Is LiNC linear or bent?

Let ρ be the departure of the Li–N–C angle of LiNC from 180°, in radians, and model the bend as motion in a whole plane with radius ρ. In cm⁻¹,

H = −4.2∇² + V, V = 654.6ρ² − 393.4ρ⁴ + 107ρ⁶.

V was fitted to CCSD(T)/def2-TZVPP energies along a relaxed scan, cut at ρ = 0.6 to suit the fit (rms error under 0.5 cm⁻¹), and K = 4.2 comes from the mass-weighted length of that path's inner part; the rounded numbers define H. Its levels E(n, ℓ) have n radial nodes and angular momentum ℓ. Bound γ = 1 − 4[E(0,1) − E(0,0)]/[E(1,0) − E(0,0)], which is −1 for a harmonic linear molecule and +1 for a rigidly bent one. All claims are about this model, not about experiment.

Bounds, including derived ones, are rounded outwards (lower ones down, upper ones up). Slacks come from the printed numbers.

V is lowest at 180°, with harmonic quantum 2√(4.2·654.6) = 104.9. Put t = ρ². The uncertainty relation in sector ℓ is ⟨−∇²⟩⟨t⟩ ≥ (ℓ + 1)², so a line under V(t) gives a bound. V exceeds its tangent at t = b by (−393.4 + 214b + 107t)(t − b)², which is nonnegative only for b ≥ 1.83. For ℓ = 0, b = 1.8384 gives −0.06 + 2√(4.2·293.03525), so E(0,0) ≥ 70. For ℓ = 1, b = 1.8384 gives −0.06 + 4√(4.2·293.03525), so E(0,1) ≥ 140. For ℓ = 2, b = 1.839 gives −0.49 + 6√(4.2·293.27144), so E(0,2) ≥ 210.

From above, the radial function ρ^p exp(−kt) has ⟨tʲ⟩ = (p + 1)…(p + j)/(2k)ʲ and kinetic energy 2Kk(1 + ℓ²/p), or 2Kk at ℓ = 0. For ℓ = 0, p = 0 and k = 5.62 give kinetic energy 47.2080 and ⟨V⟩ = 58.2384 − 6.2278 + 0.4521, so E(0,0) ≤ 99.671. For ℓ = 1, p = 1 and k = 5.26 give kinetic energy 88.368 and ⟨V⟩ = 124.449 − 21.328 + 2.206, so E(0,1) ≤ 193.70. For ℓ = 2, p = 2 and k = 4.88 give kinetic energy 122.976 and ⟨V⟩ = 201.209 − 49.558 + 6.905, so E(0,2) ≤ 281.54.

Barta's bound, the least local energy Hψ/ψ of a nodeless radial function, can follow the shape of V. The function (1 + 0.353t)^(−17) has local energy

(100.817 + 49.5984t + 68.7476t² − 89.1713t³ + 26.5208t⁴ + 13.3332t⁵)/(1 + 0.353t)²,

which dips to 92.76 at t = 0.98. The table gives its minimum, checked by Sturm's theorem, and each bound's slack, which is its distance to the opposite bound in the last row of the final table, relative to the zero-point energy 99.60.

ℓ | Barta's function | bound | slack | slack of the tangent | slack from above
0 | (1 + 0.353t)^(−17) | 92.7 | 6.9% | 30% | 0.073%
1 | ρ exp(−0.101t)(1 + 0.377t)^(−15) | 193.03 | 0.43% | 54% | 0.25%
2 | ρ² exp(−1×10⁻¹⁰ t)(1 + 0.402t)^(−14) | 280.07 | 0.95% | 71% | 0.52%

E(1,0) has a node, so Barta's bound does not reach it. Write V = −246.96 + 417.93ρ² + (56 + 107ρ²)(ρ² − 2.1)², and replace the square of R = ρ² − 2.1 by RPR ≤ R², where P projects on N states of the oscillator in front (and likewise for ρR, with ρ times those states), as Bazley and Fox do. That lowers every level and leaves a finite matrix. With Ritz values from above, in N + 2 states:

N | E(0,0) | E(0,1) | E(0,2) | E(1,0) | γ | time
1 | [28, 100] | [105, 194] | [185, 282] | [106, 277] | [−110, 1] | 10 ms
2 | [99.22, 99.60] | [192.67, 193.46] | [280.05, 281.02] | [208, 276] | [−2.5, −1.1] | 10 ms
3 | [99.588, 99.599] | [193.428, 193.454] | [280.976, 281.019] | [274.39, 275.37] | [−1.149, −1.135] | 10 ms
4 | [99.59845, 99.59881] | [193.45301, 193.45359] | [281.01777, 281.01812] | [275.304, 275.363] | [−1.13666, −1.13590] | 10 ms
5 | [99.598775, 99.598806] | [193.45348, 193.45359] | [281.01786, 281.01811] | [275.36125, 275.36179] | [−1.13595, −1.13593] | 20 ms

So in this model LiNC is close to the linear limit. E(1,0) − E(0,2), which is zero for an oscillator, lies in [−5.6569, −5.6560].

Gaps and ratios use the printed bounds unless stated. Intermediate decimals and uncertified values are each rounded from full precision. The verdict uses the row N = 5.